Anisotropic two-mode Rabi model: lowest level of a sector

A doublet (σz = ±1, σ₊ = σ₋† = |↑⟩⟨↓|) couples to untruncated oscillators a and b. In units of a's quantum,
H = a†a + 1.25b†b + 2.5σz + 0.3(abσ₊ + a†b†σ₋) + 0.6(a†b†σ₊ + abσ₋).
Enclose the lowest energy E among the states that H connects to |0,0,↑⟩ (no quanta in a, none in b).

Bounds are rounded outwards (lower ones down, upper ones up). Gaps, misses and percentage errors come from the printed numbers.

abσ₋ annihilates |0,0,↑⟩, and a†b†σ₋ and a†b†σ₊ alternately generate |0,0,↑⟩, |1,1,↓⟩, |2,2,↑⟩, |3,3,↓⟩, |4,4,↑⟩, …. In this chain d(n) = ⟨n|H|n⟩ and β(n) = ⟨n−1|H|n⟩², counting sites from 0.
|2j,2j,↑⟩: d(2j) = 2j + 1.25(2j) + 2.5 = 4.5j + 2.5, β(2j) = 0.36(2j)².
|2j+1,2j+1,↓⟩: d(2j+1) = (2j+1) + 1.25(2j+1) − 2.5 = 4.5j − 0.25, β(2j+1) = 0.09(2j+1)².
Thus d = 2.5, −0.25, 7, 4.25, 11.5, 8.75, 16, 13.25, … and β = 0, 0.09, 1.44, 0.81, 5.76, 2.25, 12.96, 4.41, ….

For any weight q > 0, a link can lower the energy by at most qψ(n)² + (β/q)ψ(n−1)², by a completed square. So H ≥ diag R, with R(n) = d(n) − q(n) − β(n+1)/q(n+1) and q(0) = 0. The weights q(2j) = 1.5(2j) and q(2j+1) = 0.12(2j+1) give
R(2j) = 4.5j + 2.5 − 1.5(2j) − 0.75(2j+1) = 1.75,
R(2j+1) = 4.5j − 0.25 − 0.12(2j+1) − 0.24(2j+2) = 3.78j − 0.85.
So R = 1.75, −0.85, 1.75, 2.93, 1.75, … and E ≥ R(1) = −0.85.

Now keep sites 0 to 4 exact. For the tail, q(2j) = 2(2j) and q(2j+1) = 1.25(2j+1) give
R(2j) = 4.5j + 2.5 − 2(2j) − 0.072(2j+1) = 0.356j + 2.428,
R(2j+1) = 4.5j − 0.25 − 1.25(2j+1) − 0.18(2j+2) = 1.64j − 1.86.
Beyond site 4, R(n) ≥ R(5) = 1.42 ≥ x = −0.478, so there the pivots of H − x, eliminated inwards by p(n) = d(n) − x − β(n+1)/p(n+1), are at least q(n). From q(5) = 6.25, rounding down:
p(4): 11.978 − 2.25/6.25 → 11.618
p(3): 4.728 − 5.76/11.618 → 4.2322
p(2): 7.478 − 0.81/4.2322 → 7.2866
p(1): 0.228 − 1.44/7.2866 → 0.0303
p(0): 2.978 − 0.09/0.0303 → 0.0077
All are positive, so E ≥ −0.478. The state ψ = (20, −200, 33, −7, 1) has Σψ² = 41539 and Σdψ² = 1000 − 10000 + 7623 + 208.25 + 11.5 = −1157.25, and the links subtract 2(4000√0.09 + 6600√1.44 + 231√0.81 + 7√5.76) ≥ 18689.4, so ⟨H⟩ ≤ (−1157.25 − 18689.4)/41539 ≤ −0.4777.

The coupling lowers the level by S = d(1) − E ≈ 0.228. Each row is a separate certificate, whose pivots keep more digits than the worked ones.
last site kept | lower (pivots) | upper (chain cut there) | gap/S | time
1 | −0.64 | −0.28 | 1.6 | 3 ms
2 | −0.4785 | −0.4729 | 0.025 | 3 ms
3 | −0.47814 | −0.47732 | 0.0036 | 4 ms
4 | −0.477851 | −0.477832 | 8.3e-5 | 4 ms
5 | −0.4778460 | −0.4778443 | 7.5e-6 | 3 ms
6 | −0.477845510 | −0.477845470 | 1.8e-7 | 3 ms

The bound −0.85 misses by 163% of S, of which 26% is ⟨R⟩ − R(1) and 74% the dropped squares. Uncertified, ⟨a†a⟩ ≈ 1.02, ⟨b†b⟩ ≈ 1.02 and ⟨σz⟩ ≈ −0.928.

Second-order perturbation theory about site 1 gives −0.25 − 0.09/2.75 − 1.44/7.25 ≈ −0.4813, which is too low by 1.5% of S. Without the even links (rotating-wave approximation) the lowest level is in the pair |0,0,↑⟩, |1,1,↓⟩, at 1.125 − √(1.375² + 0.09) ≈ −0.2823, which is too high by 86% of S.

With the couplings scaled by λ, new round weights, and the miss and S taken from each row's upper bound:
λ | bound from the least R | E | its miss/S
0.25 | −0.2875 | [−0.2645, −0.2644] | 160%
0.5 | −0.4000 | [−0.3076, −0.3075] | 161%
1.5 | −1.600 | [−0.757, −0.756] | 167%
2 | −2.650 | [−1.151, −1.150] | 167%